An image state outside a metal in a pressing field

The image charge is 1, and its plane lies β = 1 behind the wall, so v = 0.25/(z + 1). In atomic units H = −½ d²/dz² + V on the continuum z > 0, with a hard wall at 0 and V = −v + 0.0001z. Enclose E, the third level.

Bounds are rounded outwards (lower ones down, upper ones up), and coefficients so as to lower each tangent and raise the parabola. Gaps and percentages come from the printed numbers.

Near 0, v ≈ 0.25 − 0.25z, and far out v ≈ 0.25/z − 0.25/z². Since V ≥ −0.25/z, the Coulomb level with two nodes, n = 3, gives E ≥ −0.25²/(2·3²) = −1/288. V is convex in 1/z, so it lies above its tangent at z = 29, 0.00552 − 0.3178/z. Hence E ≥ 0.00552 − 0.3178²/(2·3²) ≥ −0.0001. V is concave in z², so it lies below the parabola −0.003906 + 0.000001634z² that touches at z = 55. Its frequency is ω = √0.000003268, so E ≤ −0.003906 + 5.5ω ≤ 0.006037.

Some values, each from the unrounded v:
z | z·v | V | tangent | parabola
1 | 0.125 | −0.125 | −0.312 | −0.00390
4 | 0.200 | −0.0496 | −0.0739 | −0.00388
10 | 0.227 | −0.0217 | −0.0263 | −0.00374
20 | 0.238 | −0.00990 | −0.0104 | −0.00325
30 | 0.242 | −0.00506 | −0.00507 | −0.00244
40 | 0.244 | −0.00210 | −0.00243 | −0.00129
70 | 0.246 | 0.00348 | 9.80e-4 | 0.00410
100 | 0.248 | 0.00752 | 0.00234 | 0.0124
200 | 0.249 | 0.0188 | 0.00393 | 0.0615

Temple's E ≥ ⟨H⟩ − variance/(ρ − ⟨H⟩) needs a floor ρ under all but three levels. The tangent at z = 40, with n = 4, gives 0.007851 − 0.398²/(2·4²) ≥ 0.0029. Counting nodes in a staircase below V gives ρ = 0.00552.

Lehmann's and Ritz's bounds from z (1 + αz)exp(−αz), with a geometric sequence of α chosen afresh in each row. The moments (uncertified) are Ritz's, and the variance is that of the mixture with the highest Temple bound. Gaps are relative to the last ⟨v⟩.
functions | first α | ratio | ⟨z⟩ | ⟨v⟩ | variance | lower | upper | gap/⟨v⟩ | seconds, given the α
3 | 0.089 | 1.3 | 48.5 | 0.00737 | 2.3e-6 | 0.00154 | 0.00229 | 0.092 | 0.1
4 | 0.08 | 1.2 | 43.9 | 0.00833 | 3.0e-6 | 0.00161 | 0.00219 | 0.071 | 0.02
5 | 0.1 | 1.3 | 45.4 | 0.00801 | 4.3e-7 | 0.00206 | 0.00219 | 0.016 | 0.03
7 | 0.1 | 1.3 | 44.7 | 0.00815 | 2.4e-7 | 0.002140 | 0.002175 | 0.0043 | 0.04
10 | 0.08 | 1.3 | 44.0 | 0.00818 | 8.0e-9 | 0.0021516 | 0.0021536 | 2.4e-4 | 0.05
14 | 0.1 | 1.2 | 44.0 | 0.00818 | 7.1e-10 | 0.002153040 | 0.002153118 | 9.5e-6 | 0.06
19 | 0.06 | 1.2 | 44.0 | 0.00818 | 1.7e-11 | 0.0021530933 | 0.0021530979 | 5.6e-7 | 0.08

So 0.0021530933 ≤ E ≤ 0.0021530979. Half of the variance comes from z < 2.0 with three functions, and from z < 81 with 19. Relative to ⟨v⟩, the earlier lower bounds fall short of the best upper one by 69% (Coulomb) and 28% (tangent).

Varying the pressing field:
the pressing field | tangent | parabola | lower | upper
0.000035 | −0.002069 | 0.002016 | −0.0009340 | −0.0009339
0.00007 | −0.000969 | 0.004307 | 0.0007909 | 0.0007911
0.0001 | −0.0001 | 0.006037 | 0.0021530 | 0.0021531
0.00014 | 0.00102 | 0.008154 | 0.0038542 | 0.0038544
0.00028 | 0.00451 | 0.014529 | 0.0091624 | 0.0091627